From DQG towards DQG+T1+T2, one inequality at a time: isocyanic acid (HNCO) with C–O at 1.7 Å, (6e, 6o)

The model geometry is planar Cs, with these bond lengths in Å: C–N 1.21; C–O 1.16; N–H 0.99. Angles: N–C–O 180°, H–N–C 133°. From there C–O is set to 1.7 Å, the pieces moving rigidly. H is the Coulomb Hamiltonian of 6 electrons in the 6 natural orbitals of a ¹A′ CASSCF/STO-3G solution, with 8 inner orbitals (7 a′, 1 a″) kept full. This finite model is defined by its integrals in double precision, and its lower bounds say nothing about the continuum.

Orbitals (Cs labels; main atomic weights):
1 (a″): O 2pπ
2 (a′): σ(C–O); O 2p 45%, C 2p 28%
3 (a′): in-plane π(C–O); O 2p 76%, C 2p 17%
4 (a′): in-plane π*(C–N, C–O); C 2p 55%, O 2p 26%
5 (a′): σ*(C–O); O 2p 52%, C 2s 21%
6 (a″): π*(C–N); C 2p 60%, N 2p 34%

The determinant Φ with occupations |222000⟩ lies at −165.2922 hartree. E is H's lowest singlet eigenvalue, in millihartree (mEh) from there, and −E will be called the correlation energy. Starting from the DQG lower bound, how much does each short violated inequality of type T1 or T2 buy?

Energy bounds are rounded outwards (lower ones down, upper ones up). The gaps and percentages that follow come from the printed numbers.

⟨H⟩ is linear in the one- and two-electron density matrices (the moments), so its minimum under conditions that every state obeys is a lower bound, here certified in interval arithmetic. The minimizing moments are called the optimum. With annihilators a, occupations n = a†a and their total N, ⟨B†B⟩ ≥ 0 for any linear combination B of monomials aa (D), a†a† (Q) or a†a (G). For aaa (T1) or a†aa (T2), the three-electron terms cancel in ⟨B†B + BB†⟩ ≥ 0. The moments are spin-invariant, and obey the sum rules ⟨X(N − 6)⟩ = ⟨XS_z⟩ = 0 for X = 1 or a†a.

Full CI (95 ¹A′ functions) gives a state Ψ with the leading weights |222000⟩ 0.838, |220200⟩ 0.041, |211110⟩ 0.031, |121101⟩ 0.019, |202020⟩ 0.016, |112011⟩ 0.013 and occupations 1.940, 1.889, 1.822, 0.175, 0.120, 0.054. Ψ proves E ≤ −153.91 and is numerically exact, so a lower bound's gap to that is its own slack. DQG gives E ≥ −167.64, a gap of 8.9% of the correlation energy, and DQG+T1+T2 gives E ≥ −156.34 (1.6%, in 0.6 s). Each step below finds a few monomials that expose a violation in the last optimum, imposes the condition on all their combinations (a small block of its matrix), and minimizes again. Progress is given as a share of the way from DQG to DQG+T1+T2. Moments are uncertified, and those of the DQG optimum include the occupations 1.922, 1.875, 1.806, 0.197, 0.134, 0.067.

Step 1. The optimum violates T2 on orbitals 2 [σ(C–O)], 3 [in-plane π(C–O)], 4 [in-plane π*(C–N, C–O)] and 5 [σ*(C–O)]. Take B₁ = a†₅↓a₄↑a₂↑ and B₂ = a†₂↓a₃↑a₂↑ (braces are anticommutators).
rounded mean of | Ψ | DQG
{B₁†, B₁} = n₂↑n₄↑(1−n₅↓) + (1−n₂↑)(1−n₄↑)n₅↓ = n₅↓ + n₂↑n₄↑ − n₂↑n₅↓ − n₄↑n₅↓ | 0.0769 | 0.0864
{B₂†, B₂} = n₂↑(1−n₂↓)n₃↑ + (1−n₂↑)n₂↓(1−n₃↑) | 0.0160 | 0.0104
{B₁†, B₂} = [n₂↑ + (1−n₂↑)]a†₂↓a†₄↑a₅↓a₃↑ = a†₂↓a†₄↑a₅↓a₃↑ | −0.0260 | −0.0351
In the last column the cross term's size exceeds the Cauchy–Schwarz limit √(0.0864×0.0104) = 0.0300. For B = B₁ + 2B₂, ⟨B†B + BB†⟩ = 0.0864 + 4×0.0104 − 4×0.0351 = −0.0124, against 0.0369 in Ψ. Then E ≥ −167.49, up by 0.15, and 1.3% of the way.

Step 2. The optimum violates T1 on orbitals 1 [O 2pπ], 2 [σ(C–O)] and 5 [σ*(C–O)]. Take B₁ = a₅↑a₁↓a₁↑ and B₂ = a₅↑a₂↓a₂↑.
rounded mean of | Ψ | after step 1
{B₁†, B₁} = n₁↑n₁↓n₅↑ + (1−n₁↑)(1−n₁↓)(1−n₅↑) = 1 − n₁↑ − n₁↓ − n₅↑ + n₁↑n₁↓ + n₁↑n₅↑ + n₁↓n₅↑ | 0.0477 | 0.0456
{B₂†, B₂} = n₂↑n₂↓n₅↑ + (1−n₂↑)(1−n₂↓)(1−n₅↑) | 0.0083 | 0.0007
{B₁†, B₂} = [n₅↑ + (1−n₅↑)]a†₁↑a†₁↓a₂↓a₂↑ = a†₁↑a†₁↓a₂↓a₂↑ | 0.0074 | 0.0138
In the last column the cross term's size exceeds the Cauchy–Schwarz limit √(0.0456×0.0007) = 0.0056. For B = B₁ − 3B₂, ⟨B†B + BB†⟩ = 0.0456 + 9×0.0007 − 6×0.0138 = −0.0309, against 0.0780 in Ψ. Then E ≥ −167.40, up by 0.09, and 2.1% of the way.

Step 3. The optimum violates T2 on orbitals 2 [σ(C–O)], 3 [in-plane π(C–O)], 4 [in-plane π*(C–N, C–O)] and 5 [σ*(C–O)]. Take B₁ = a†₅↓a₄↑a₂↑, B₂ = a†₅↓a₅↑a₃↑ and B₃ = a†₅↓a₅↑a₄↑.
rounded mean of | Ψ | after step 2
{B₁†, B₁} = n₂↑n₄↑(1−n₅↓) + (1−n₂↑)(1−n₄↑)n₅↓ = n₅↓ + n₂↑n₄↑ − n₂↑n₅↓ − n₄↑n₅↓ | 0.0769 | 0.0872
{B₂†, B₂} = n₃↑n₅↑(1−n₅↓) + (1−n₃↑)(1−n₅↑)n₅↓ | 0.0309 | 0.0344
{B₃†, B₃} = n₄↑n₅↑(1−n₅↓) + (1−n₄↑)(1−n₅↑)n₅↓ | 0.0163 | 0.0151
{B₁†, B₂} = [(1−n₅↓) + n₅↓]a†₂↑a†₄↑a₅↑a₃↑ = a†₂↑a†₄↑a₅↑a₃↑ | −0.0411 | −0.0551
{B₁†, B₃} = −[n₄↑(1−n₅↓) − (1−n₄↑)n₅↓]a†₂↑a₅↑ = −(n₄↑ − n₅↓)a†₂↑a₅↑ | −0.0104 | −0.0122
{B₂†, B₃} = [n₅↑(1−n₅↓) − (1−n₅↑)n₅↓]a†₃↑a₄↑ = (n₅↑ − n₅↓)a†₃↑a₄↑ | 0.0012 | −0.0017
For B = 2B₁ + 3B₂ + 2B₃, the last column gives ⟨B†B + BB†⟩ = 4×0.0872 + 9×0.0344 + 4×0.0151 − 12×0.0551 − 8×0.0122 − 12×0.0017 = −0.0604, against 0.0889 in Ψ. Then E ≥ −167.23, up by 0.17, and 3.6% of the way.

Step 4. The optimum violates T2 on orbitals 2 [σ(C–O)], 3 [in-plane π(C–O)] and 5 [σ*(C–O)]. Take B₁ = a†₅↓a₃↑a₂↑ and B₂ = a†₃↓a₅↑a₂↑.
rounded mean of | Ψ | after step 3
{B₁†, B₁} = n₂↑n₃↑(1−n₅↓) + (1−n₂↑)(1−n₃↑)n₅↓ = n₅↓ + n₂↑n₃↑ − n₂↑n₅↓ − n₃↑n₅↓ | 0.8619 | 0.8520
{B₂†, B₂} = n₂↑(1−n₃↓)n₅↑ + (1−n₂↑)n₃↓(1−n₅↑) | 0.0055 | 0.0001
{B₁†, B₂} = −[n₂↑ + (1−n₂↑)]a†₃↑a†₃↓a₅↓a₅↑ = −a†₃↑a†₃↓a₅↓a₅↑ | 0.0425 | 0.0389
In the last column the cross term's size exceeds the Cauchy–Schwarz limit √(0.8520×0.0001) = 0.0092. For B = B₁ − 14B₂, ⟨B†B + BB†⟩ = 0.8520 + 196×0.0001 − 28×0.0389 = −0.2176, against 0.7499 in Ψ. Then E ≥ −167.20, up by 0.03, and 3.9% of the way.

Step 5. The optimum violates T2 on orbitals 2 [σ(C–O)], 3 [in-plane π(C–O)] and 5 [σ*(C–O)]. Take B₁ = a†₅↓a₅↑a₃↑ and B₂ = a†₂↓a₃↑a₂↑.
rounded mean of | Ψ | after step 4
{B₁†, B₁} = n₃↑n₅↑(1−n₅↓) + (1−n₃↑)(1−n₅↑)n₅↓ = n₅↓ + n₃↑n₅↑ − n₃↑n₅↓ − n₅↑n₅↓ | 0.0309 | 0.0354
{B₂†, B₂} = n₂↑(1−n₂↓)n₃↑ + (1−n₂↑)n₂↓(1−n₃↑) | 0.0160 | 0.0137
{B₁†, B₂} = −[n₃↑ + (1−n₃↑)]a†₂↓a†₅↑a₅↓a₂↑ = −a†₂↓a†₅↑a₅↓a₂↑ | 0.0190 | 0.0236
In the last column the cross term's size exceeds the Cauchy–Schwarz limit √(0.0354×0.0137) = 0.0220. For B = 2B₁ − 3B₂, ⟨B†B + BB†⟩ = 4×0.0354 + 9×0.0137 − 12×0.0236 = −0.0183, against 0.0396 in Ψ. Then E ≥ −167.15, up by 0.05, and 4.3% of the way.

Step 6. The optimum violates T1 on orbitals 1 [O 2pπ], 2 [σ(C–O)], 4 [in-plane π*(C–N, C–O)] and 5 [σ*(C–O)]. Take B₁ = a₂↑a₁↓a₁↑, B₂ = a₅↓a₄↑a₂↑ and B₃ = a₅↓a₅↑a₂↑.
rounded mean of | Ψ | after step 5
{B₁†, B₁} = n₁↑n₁↓n₂↑ + (1−n₁↑)(1−n₁↓)(1−n₂↑) = 1 − n₁↑ − n₁↓ − n₂↑ + n₁↑n₁↓ + n₁↑n₂↑ + n₁↓n₂↑ | 0.9046 | 0.8948
{B₂†, B₂} = n₂↑n₄↑n₅↓ + (1−n₂↑)(1−n₄↑)(1−n₅↓) | 0.0311 | 0.0369
{B₃†, B₃} = n₂↑n₅↑n₅↓ + (1−n₂↑)(1−n₅↑)(1−n₅↓) | 0.0098 | 0.0042
{B₁†, B₂} = [n₂↑ + (1−n₂↑)]a†₁↑a†₁↓a₅↓a₄↑ = a†₁↑a†₁↓a₅↓a₄↑ | 0.0179 | 0.0260
{B₁†, B₃} = [n₂↑ + (1−n₂↑)]a†₁↑a†₁↓a₅↓a₅↑ = a†₁↑a†₁↓a₅↓a₅↑ | −0.0486 | −0.0668
{B₂†, B₃} = [n₂↑n₅↓ − (1−n₂↑)(1−n₅↓)]a†₄↑a₅↑ = −(1 − n₂↑ − n₅↓)a†₄↑a₅↑ | 0.0064 | 0.0073
For B = B₁ − 2B₂ + 9B₃, the last column gives ⟨B†B + BB†⟩ = 0.8948 + 4×0.0369 + 81×0.0042 − 4×0.0260 − 18×0.0668 − 36×0.0073 = −0.1866, against 0.6460 in Ψ. Then E ≥ −167.07, up by 0.08, and 5.0% of the way.

Step 7. The optimum violates T2 on orbitals 2 [σ(C–O)], 3 [in-plane π(C–O)], 4 [in-plane π*(C–N, C–O)] and 5 [σ*(C–O)]. Take B₁ = a†₄↓a₅↑a₃↑, B₂ = a†₃↓a₄↑a₂↑, B₃ = a†₃↓a₃↑a₂↑ and B₄ = a†₂↓a₄↑a₃↑, with {B₁†, B₂} = 0.
rounded mean of | Ψ | after step 6
{B₁†, B₁} = n₃↑(1−n₄↓)n₅↑ + (1−n₃↑)n₄↓(1−n₅↑) = n₄↓ − n₃↑n₄↓ + n₃↑n₅↑ − n₄↓n₅↑ | 0.0744 | 0.0843
{B₂†, B₂} = n₂↑(1−n₃↓)n₄↑ + (1−n₂↑)n₃↓(1−n₄↑) | 0.0703 | 0.0812
{B₃†, B₃} = n₂↑n₃↑(1−n₃↓) + (1−n₂↑)(1−n₃↑)n₃↓ | 0.0211 | 0.0182
{B₄†, B₄} = (1−n₂↓)n₃↑n₄↑ + n₂↓(1−n₃↑)(1−n₄↑) | 0.0045 | 0.0030
{B₁†, B₃} = −[n₃↑ + (1−n₃↑)]a†₃↓a†₅↑a₄↓a₂↑ = −a†₃↓a†₅↑a₄↓a₂↑ | 0.0260 | 0.0356
{B₁†, B₄} = [n₃↑ + (1−n₃↑)]a†₂↓a†₅↑a₄↓a₄↑ = a†₂↓a†₅↑a₄↓a₄↑ | 0.0029 | 0.0005
{B₂†, B₃} = [n₂↑(1−n₃↓) − (1−n₂↑)n₃↓]a†₄↑a₃↑ = (n₂↑ − n₃↓)a†₄↑a₃↑ | 0.0153 | 0.0181
{B₂†, B₄} = −[n₄↑ + (1−n₄↑)]a†₂↑a†₂↓a₃↓a₃↑ = −a†₂↑a†₂↓a₃↓a₃↑ | −0.0107 | −0.0135
{B₃†, B₄} = −[n₃↑ + (1−n₃↑)]a†₂↑a†₂↓a₄↑a₃↓ = −a†₂↑a†₂↓a₄↑a₃↓ | −0.0021 | 0.0026
For B = B₁ + B₂ − 2B₃ + 2B₄, the last column gives ⟨B†B + BB†⟩ = 0.0843 + 0.0812 + 4×0.0182 + 4×0.0030 − 4×0.0356 + 4×0.0005 − 4×0.0181 − 4×0.0135 − 8×0.0026 = −0.0373, against 0.0675 in Ψ. Then E ≥ −166.94, up by 0.13, and 6.2% of the way.

Step 8. The optimum violates T1 on orbitals 1 [O 2pπ], 2 [σ(C–O)], 3 [in-plane π(C–O)], 4 [in-plane π*(C–N, C–O)] and 5 [σ*(C–O)]. Take B₁ = a₄↑a₂↑a₁↑, B₂ = a₅↑a₃↑a₁↑, B₃ = a₅↑a₄↑a₁↑ and B₄ = a₅↑a₂↑a₁↑.
rounded mean of | Ψ | after step 7
{B₁†, B₁} = n₁↑n₂↑n₄↑ + (1−n₁↑)(1−n₂↑)(1−n₄↑) = 1 − n₁↑ − n₂↑ − n₄↑ + n₁↑n₂↑ + n₁↑n₄↑ + n₂↑n₄↑ | 0.0654 | 0.0730
{B₂†, B₂} = n₁↑n₃↑n₅↑ + (1−n₁↑)(1−n₃↑)(1−n₅↑) | 0.0400 | 0.0451
{B₃†, B₃} = n₁↑n₄↑n₅↑ + (1−n₁↑)(1−n₄↑)(1−n₅↑) | 0.0249 | 0.0259
{B₄†, B₄} = n₁↑n₂↑n₅↑ + (1−n₁↑)(1−n₂↑)(1−n₅↑) | 0.0067 | 0.0056
{B₁†, B₂} = [n₁↑ + (1−n₁↑)]a†₂↑a†₄↑a₅↑a₃↑ = a†₂↑a†₄↑a₅↑a₃↑ | −0.0411 | −0.0542
{B₁†, B₃} = −[n₁↑n₄↑ − (1−n₁↑)(1−n₄↑)]a†₂↑a₅↑ = (1 − n₁↑ − n₄↑)a†₂↑a₅↑ | −0.0029 | −0.0072
{B₁†, B₄} = [n₁↑n₂↑ − (1−n₁↑)(1−n₂↑)]a†₄↑a₅↑ = −(1 − n₁↑ − n₂↑)a†₄↑a₅↑ | 0.0019 | 0.0032
{B₂†, B₃} = [n₁↑n₅↑ − (1−n₁↑)(1−n₅↑)]a†₃↑a₄↑ = −(1 − n₁↑ − n₅↑)a†₃↑a₄↑ | −0.0013 | −0.0061
{B₂†, B₄} = [n₁↑n₅↑ − (1−n₁↑)(1−n₅↑)]a†₃↑a₂↑ = −(1 − n₁↑ − n₅↑)a†₃↑a₂↑ | −0.0050 | −0.0077
{B₃†, B₄} = [n₁↑n₅↑ − (1−n₁↑)(1−n₅↑)]a†₄↑a₂↑ = −(1 − n₁↑ − n₅↑)a†₄↑a₂↑ | −0.0009 | −0.0050
For B = B₁ + 2B₂ + B₃ + 2B₄, the last column gives ⟨B†B + BB†⟩ = 0.0730 + 4×0.0451 + 0.0259 + 4×0.0056 − 4×0.0542 − 2×0.0072 + 4×0.0032 − 4×0.0061 − 8×0.0077 − 4×0.0050 = −0.0227, against 0.0657 in Ψ. Then E ≥ −166.68, up by 0.26, and 8.5% of the way.

Some later steps, taken in the same way:
step | type | the block's lowest eigenvalue | E ≥ | of the way | gap over −E
10 | T1 | −0.0020 | −166.52 | 9.9% | 8.2%
15 | T1 | −0.0013 | −166.28 | 12% | 8.0%
20 | T2 | −0.0017 | −166.00 | 15% | 7.9%
30 | T2 | −0.00069 | −165.75 | 17% | 7.7%
40 | T2 | −0.00053 | −165.62 | 18% | 7.6%

At step 10, withdrawing the block of step 1, 2, 3, 4, 5, 6, 7 or 8 would cost under 0.01, under 0.01, 0.09, under 0.01, 0.07, 0.05, 0.35 or 0.28 mEh. After step 40, the whole matrices still have an eigenvalue of −0.0090 in T1 and −0.015 in T2.